The spinless Salpeter equation for a particle of mass 0.5 in a sum of two powers

In the continuum in three dimensions (ħ = c = 1), H = √(p² + 0.25) + V(r), with V = r − 15/√r. Bound the lowest level E for ℓ = 0, 1 and 3. Gaps are relative to the kinetic energy, without the rest mass.

Bounds are rounded outwards (lower ones down, upper ones up). Gaps and other percentages come from the printed numbers.

Two local substitutes for the root give lower bounds. One is Herbst's inequality, which in the sector ℓ is |p| ≥ C/r with C = 2Γ(ℓ/2 + 1)²/Γ(ℓ/2 + ½)². It's applied after √(p² + 0.25) ≥ s|p| + 0.5√(1 − s²) for any s in [0, 1]. The other uses that the square root is operator monotone: for any φ(r), 0.25 + p² ≥ M = 0.25 + φ′ + (2ℓ + 2)φ/r − φ², so H ≥ V + √M if M ≥ 0. From above, the root lies below each tangent (0.25 + p² + μ²)/(2μ), which gives a Schrödinger operator, and Ritz's method can take it exactly in momentum space. All bounds are proved in interval arithmetic. Brackets show the gap to the best bound on the other side.

For ℓ = 0, where the kinetic energy is about 59.7 (uncertified):
- With C = 2/π and s = 1, V + C/r ≥ −88.36, with its minimum at r ≈ 0.0072, so E ≥ −88.4 (47%).
- φ = 0.5/r gives M = 0.25/r² + 0.25 and E ≥ −112.5 (88%), tightest at r ≈ 0.0044.
- φ = 0.00002/r + 1.085/(0.01 + r) gives M = 0.0000199996/r² + 0.25 + 2.1699566/(r(0.01 + r)) − 2.262225/(0.01 + r)² and E ≥ −78.0 (30%), tightest at r ≈ 0.0093.
- φ = 0.05/r + 0.74/(0.01 + r) + 0.27r/(0.0001 + r²) gives M = 0.0475/r² + 0.25 + 1.406/(r(0.01 + r)) + 0.783/(0.0001 + r²) − 1.2876/(0.01 + r)² − 0.3996r/((0.01 + r)(0.0001 + r²)) − 0.6129r²/(0.0001 + r²)² and E ≥ −75.1 (25%), tightest at r ≈ 0.0026 and 0.013.
- The best φ solves a Klein–Gordon problem: a validated node count shows 0.25 + p² ≥ max(−70.8 − V, 0)², so E ≥ −70.8 (18%).
- The nonrelativistic tangent μ = 0.5 adds 0.5 to the level of p² + V, at most −15.60, so E ≤ −15.1 (93%).
- The tangent μ = 52 adds about 26.00 to the level of p²/104 + V, at most −76.17, so E ≤ −50.1 (35%).
- The radial function e^(−69r) has ⟨V⟩ ≈ −117.10 and ⟨p²⟩ = 4761, so Jensen's inequality would put its kinetic term below 69.01. Its momentum density, ∝ p²/(p² + 4761)⁴, gives about 58.57, so E ≤ −58.5 (21%).
- Polynomials of 4, 6 and 8 terms times e^(−100r) give E ≤ −59.717, −60.023 and −60.088 (4.0 s).
So −70.8 ≤ E ≤ −60.088, a gap of 18%. The last Ritz step gained 0.61% of that.

For ℓ = 1, where the kinetic energy is about 29.3 (uncertified):
- With C = π/2 and s = 1, V + C/r ≥ −35.77, with its minimum at r ≈ 0.044, so E ≥ −35.8 (22%).
- φ = 1.5/r gives M = 2.25/r² + 0.25 and E ≥ −37.5 (27%), tightest at r ≈ 0.040.
- φ = 0.09/r + 36.1e^(−5r) gives M = 0.2619/r² + 0.25 + 137.902e^(−5r)/r − 180.5e^(−5r) − 1303.21e^(−10r) and E ≥ −30.9 (4.8%), tightest at r ≈ 0.017 and 0.085.
- The best φ gives E ≥ −30.6 (3.8%).
- The nonrelativistic tangent μ = 0.5 adds 0.5 to the level of p² + V, at most −9.38, so E ≤ −8.8 (74%).
- The tangent μ = 28 adds about 14.00 to the level of p²/56 + V, at most −40.47, so E ≤ −26.4 (14%).
- The radial function r e^(−32r) has ⟨V⟩ = 5/64 − 525√π/16 ≈ −58.08 and ⟨p²⟩ = 1024, so Jensen's inequality would put its kinetic term below 32.01. Its momentum density, ∝ p⁴/(p² + 1024)⁶, gives about 28.98, so E ≤ −29.1 (5.1%).
- Polynomials of 4, 6 and 8 terms times r e^(−30r) give E ≤ −29.443, −29.486 and −29.494 (3.8 s).
So −30.6 ≤ E ≤ −29.494, a gap of 3.8%. The last Ritz step gained 0.72% of that.

For ℓ = 3, where the kinetic energy is about 14.6 (uncertified):
- With C = 9π/8 and s = 1, V + C/r ≥ −15.7, with its minimum at r ≈ 0.22, so E ≥ −15.7 (10%).
- φ = 3.5/r gives M = 12.25/r² + 0.25 and E ≥ −15.9 (12%), tightest at r ≈ 0.21.
- φ = 0.2/r + 17.88e^(−r) gives M = 1.36/r² + 0.25 + 135.888e^(−r)/r − 17.88e^(−r) − 319.6944e^(−2r) and E ≥ −14.36 (1.1%), tightest at r ≈ 0.099 and 0.32.
- φ = 0.14/r + 20e^(−r) − 0.563r/(0.04 + r²) gives M = 0.9604/r² + 0.25 − 4.90936/(0.04 + r²) + 154.4e^(−r)/r − 20e^(−r) + 0.809031r²/(0.04 + r²)² + 22.52r e^(−r)/(0.04 + r²) − 400e^(−2r) and E ≥ −14.34 (1.0%), tightest at r ≈ 0.16 and 0.39.
- The best φ gives E ≥ −14.32 (0.87%).
- The nonrelativistic tangent μ = 0.5 adds 0.5 to the level of p² + V, at most −4.268, so E ≤ −3.76 (72%).
- The tangent μ = 15 adds about 7.508 to the level of p²/30 + V, at most −20.849, so E ≤ −13.34 (6.7%).
- The radial function r³ e^(−16r) has ⟨V⟩ ≈ −29.254 and ⟨p²⟩ = 256, so Jensen's inequality would put its kinetic term below 16.008. Its momentum density, ∝ p⁸/(p² + 256)¹⁰, gives about 15.146, so E ≤ −14.10 (1.5%).
- Polynomials of 4, 6 and 8 terms times r³ e^(−15r) give E ≤ −14.1854, −14.1919 and −14.1927 (3.7 s).
So −14.32 ≤ E ≤ −14.1927, a gap of 0.87%. The last Ritz step gained 0.63% of that.

The step from ℓ = 0 to ℓ = 1 is therefore between 29 and 42.